Bose–Bose mixture on the cross-linked ladder at filling 1/2 + 1/4

Each site of the infinite cross-linked ladder (two legs, with both diagonals in every square) holds any number of bosons a and b, with n = n_a + n_b. A site has 2 leg bonds, 1 rung bond and 2 diagonal bonds.
H = −Σ_leg K_ij − Σ_rung K_ij − Σ_diagonal K_ij + Σ u_i, with K_ij = a_i†a_j + b_i†b_j + h.c. and u = 10n_a(n_a − 1) + 10n_b(n_b − 1) − 5n_a n_b.
Bound e, the lowest energy per site at mean density ⟨n_a⟩ = 1/2 and ⟨n_b⟩ = 1/4.

Bounds and percentage ranges are rounded outwards (lower ends down, upper ends up). Gaps and other percentages come from the printed numbers.

Anderson's bound writes H as a sum of overlapping cluster Hamiltonians h, each at least its lowest level. A chemical potential handles the density: replacing u by v = u + 1.44n_a + 7.81n_b shifts e by 2.6725. Each h conserves N = Σ n, so small N can be diagonalized (levels at or near the minimum are rounded down, to certified floors). For the tail of large N, h is bounded by a sum of one-site floors, since ±K_ij ≤ n_i + n_j, and minimizing over the composition gives u ≥ (15/4)n² − 10n. Of the coefficients of n_a and n_b, the lower is used for n.
A leg bond has h = −K₁₂ + 0.2(v₁ + v₂). On |a, b⟩, |ab, 0⟩ (symmetrized) it is [1.85, −2; −2, 0.85]. For N = 0…6 the lowest levels, with their (N_a, N_b), are 0, −0.7121 (1, 0), −0.7116 (1, 1), −0.7123 (2, 1), 0.034 (2, 2), 1.847 (3, 2), 4.42 (3, 3). For whole n the floor is 0.75n² − 2.712n ≥ 3n − 10.848 on each end, so h ≥ 3N − 21.696, which is at least −0.696 from N = 7 on.
A rung bond has the same h as a leg bond.
A diagonal bond has the same h as a leg bond.
So e ≥ −2.6725 − 0.7123 + 1/2 × (−0.7123) − 0.7123 ≥ −4.454.

Trial states bound e from above. The best Gutzwiller product of one-site states that was found has probabilities P(0), P(1), … ≈ 0.431, 0.398, 0.162, 0.009, <0.001, … with |⟨a⟩| = 0.60 and |⟨b⟩| = 0.46. From its unrounded amplitudes, on-site energy −0.4658 and hopping −2.8781 give e ≤ −3.343. Products of clusters of 2 sites, holding 1/2 of the diagonal bonds, give −3.361. Matrix-product states of bond dimension 2, 4 and 8 give −3.455, −3.488 and −3.531.

In the table, a cluster's bonds first have equal weights within a class, each with its share of its ends. Then each u, n_a, n_b and bond gets its own weight. The chemical potential is optimized for every entry. Sectors up to the listed N (lower for a row's smaller clusters) are certified one by one, on symmetric states, which hold the lowest level by Perron–Frobenius. A 4-clique is four mutually bonded sites. Gaps from the reweighted bounds to −3.531 are relative to T = 3.00, the size of the hopping energy in the matrix-product state.
clusters | sites | N ≤ | states in the largest sector | e ≥ (equal) | e ≥ (reweighted) | gap | seconds
bonds | 2, 2, 2 | 18 | 50 | −4.452 | −4.452 | 31% | 3
pairs of adjacent bonds of one class + rung bonds | 3, 3, 2 | 11 | 300 | −4.160 | −4.122 | 20% | 4
triangles | 3 | 11 | 588 | −4.022 | −4.021 | 16% | 2
4-cliques | 4 | 14 | 3600 | −3.965 | −3.965 | 14% | 5

At the optimum the 4-site cluster has N = 3, and P(n) ≈ 0.427, 0.402, 0.166, 0.005, <0.001, …, against 0.430, 0.398, 0.164, 0.008, <0.001, … in the matrix-product state. Thus −3.965 ≤ e ≤ −3.531, and the Gutzwiller bound is too high by 6.2% to 21% of T.

With the hopping scaled by s, using reweighted triangles:
s | e ≥ | Gutzwiller e ≤
1/4 | −1.725 | −1.554
1/2 | −2.414 | −2.037
3/4 | −3.195 | −2.652
5/4 | −4.875 | −4.085
3/2 | −5.746 | −4.863
2 | −7.524 | −6.493
As e is concave in s, the true hopping energy at s = 1 is at least (−7.524 + 3.531)/1 = −3.993 and at most (−3.531 + 1.725)/0.75 = −2.408.